Is there a gap in a qubit chain with the moves 0110 ↔ 1100 and 1001 ↔ 1110?

Each site of an infinite chain has the states |0⟩, |1⟩, and H = Σhᵢ, where hᵢ acts on 4 consecutive sites as P₁ + P₂ + (1/2)P₃, with orthogonal projectors on
P₁: 2|0110⟩ − 3|1100⟩
P₂: 2|1001⟩ − |1110⟩
P₃: the span of |0001⟩, |0011⟩, |1101⟩
Bound Δ, the infimum of the positive spectrum over all finite defects and domain walls between zero-energy states.

All bounds are rounded outwards (lower ones down, upper ones up). The percentage width comes from the printed bounds, as does the percentage after “at least”, which is rounded down.

Up to period 3, the repeating patterns on which no term acts are 0, 1 and 01.

Upper bounds. H maps a finite defect in such patterns only to other shapes and positions of it, and any positive level among these is at least Δ (z is the Bloch phase per step, tried at ±1). A search of hundreds of defects for low levels gave these examples:
- …000 11 000… only hops, in steps of 1. On it 13H = 26 − 6z − 6z⁻¹. At z = 1 this is 14/13.
- …0101 10 111…, …0101 1100 111…, …1010 010 111… and …0101 11110 111… form a closed class, which stays in place. On it 130H = [[105,−60,0,0], [−60,285,−52,−52], [0,−52,104,0], [0,−52,0,91]]. Here the lowest level is at most 0.4575, a root of 2600x⁴ − 11700x³ + 16374x² − 9147x + 1764.
- …0101 100 111… belongs to a closed class of 13 shapes, which stays in place. Here the lowest level is at most 0.4516.
- …0101 1 000… reaches more than 1000 shapes. Keeping 3, 10, 40, 200, 1000 of them, always adding the narrowest neighbour (widths up to 2, 8, 38, 198, 998), and minimizing ⟨H²⟩/⟨H⟩, which ignores zero modes, gives Δ ≤ 0.408, 0.251959, 0.251959, 0.251959, 0.251959.

On 5 sites, h₁+h₂ splits the strings on which it acts into connected classes:
00001 (and 5 more with this spectrum): 1/2
00011: 1
00110 01100 11000: [[21,−12,0], [−12,26,−12], [0,−12,18]]/26, characteristic polynomial 338x³ − 845x² + 552x − 81, eigenvalues 0.207, 0.752, 1.54
01001 01110: [[4,−2], [−2,1]]/5, eigenvalues 0, 1
01101 11001 11110: [[105,−60,0], [−60,194,−52], [0,−52,26]]/130, characteristic polynomial 130x³ − 325x² + 168x − 9, eigenvalues 0.0605, 0.634, 1.81
10010 10110 11100: [[52,0,−26], [0,20,−30], [−26,−30,58]]/65, characteristic polynomial x(65x² − 130x + 56), eigenvalues 0, (65 − 3√65)/65, (65 + 3√65)/65
10011 11101: [[13,−4], [−4,7]]/10, eigenvalues 1/2, 3/2

On 7 sites, h₁+h₂+h₃+h₄ has these lowest classes:
0010010 0010110 0011100: [[104,0,−52], [0,40,−60], [−52,−60,181]]/130, characteristic polynomial 130x³ − 325x² + 184x − 16, eigenvalues 0.106, 0.676, 1.72
0100100 0100110 0101100 0111000 0111010: [[104,0,0,−52,0], [0,209,−60,0,−52], [0,−60,130,−60,0], [−52,0,−60,116,0], [0,−52,0,0,91]]/130, eigenvalues 0.232, 0.528, 0.839, 1.40, …
0100101 0101101 0111001 0111110: [[104,0,−52,0], [0,105,−60,0], [−52,−60,220,−52], [0,0,−52,26]]/130, characteristic polynomial 650x⁴ − 2275x³ + 2271x² − 738x + 36, eigenvalues 0.0588, 0.566, 0.803, 2.07
0110101 1100101 1101101 1111001 1111110: [[105,−60,0,0,0], [−60,194,0,−52,0], [0,0,170,−60,0], [0,−52,−60,220,−52], [0,0,0,−52,26]]/130, characteristic polynomial 8450x⁵ − 46475x⁴ + 89843x³ − 72735x² + 22167x − 1314, eigenvalues 0.0769, 0.549, 1.02, 1.60, …
1000110 1001000 1001100 1011000 1110000 1110100: [[170,0,−60,0,0,0], [0,104,0,0,−52,0], [−60,0,299,−60,0,−52], [0,0,−60,130,−60,0], [0,−52,0,−60,116,0], [0,0,−52,0,0,91]]/130, eigenvalues 0.250, 0.570, 0.843, 1.17, …
the 12 strings connected to 1001001: eigenvalues 0.0868, 0.287, 0.548, 0.583, …

A short certificate, checked exactly, is M = 0.18{h₁,h₂} + 0.31{h₂,h₃} + 0.35{h₃,h₄} + 0.16{h₄,h₅} + 0.45{h₁,h₃} + 0.4{h₂,h₄} + 0.15{h₃,h₅} + 0.6{h₁,h₄} + 0.4{h₂,h₅} + {h₁,h₅} + ΣᵢΣ_P aᵢ(P) g(P) Pᵢ ≥ 0, where h = Σg(P) P:
projector | g | a₁, a₂, a₃, a₄, a₅ | g − Σa
P₁ | 1 | 0.07, 0.19, 0.28, 0.23, 0.08 | 0.15
P₂ | 1 | 0.2, 0.25, 0.2, 0.05, 0.15 | 0.15
P₃ | 1/2 | 0.03, 0.01, 0.2, 0.06, 0.05 | 0.15
The anticommutators have total weight 1 at each distance up to 4, as in H², and farther terms commute and have products ≥ 0. So the translates of M add up to at most H² − 0.15H, and Δ ≥ 0.15.

Lower bounds. Let εₘ be the least nonzero level of m consecutive terms with open ends. Terms more than 3 apart commute, so their products are ≥ 0, and ‖h‖ ≤ 1. Squaring the block and adding its translates, as Knabe did, then gives Δ ≥ (mεₘ − 3²)/(m − 3), which no length below makes positive. More flexibly, a semidefinite program makes Σᵢⱼhᵢhⱼ/(m − |i − j|) − γΣhᵢ/m + Y⊗1 − 1⊗Y ≥ 0 on the block, where Y acts on the excited states of m − 1 terms, within each class of strings that they connect. Over all translates Y cancels and only distant products are missing, so H² ≥ γH and Δ ≥ γ.
m | largest matrix | εₘ ≥ | in the class of | unknowns in Y | γ | seconds
4 | 12 | 0.0588 | 0100101 | 88 | 0.225 | 0.2
5 | 21 | 0.0588 | 10100101 | 315 | 0.251958 | 0.5
6 | 60 | 0.0588 | 010100101 | – | not run | 0.1
7 | 181 | 0.0588 | 0010100101 | – | not run | 0.2

What mattered at m = 5. Each version of that inequality is limited by a worst block state (uncertified), whose products at distance 0, 1, … add up to about the best γ, in units of its energy. With Y = 0 it has ≈0, 2, 8, 40, 50% of its energy on successive terms, whereas Y forces equal shares.
version | % of its energy in the leading parts of h | products by distance | γ
Y = 0 | P₁: 47, P₂: 46, P₃: 7 | 0.963, −0.730, −0.500, 0.053, ≈0 | none
no products beyond distance 3 | P₁: 81, P₂: 10, P₃: 9 | 0.956, −0.697, −0.055, 0.049 | 0.251958
full | P₁: 81, P₂: 10, P₃: 9 | 0.956, −0.697, −0.055, 0.049, ≈0 | 0.251958

So 0.251958 ≤ Δ ≤ 0.251959, a width of under 0.001% of the upper bound. The level ε₇ ≤ 0.0589, with ≈0, ≈0, ≈0, ≈0, <1, 42, 58% of its energy on successive terms (averaged over its degenerate states), lies at least 76% below Δ: the ends put it inside the bulk gap.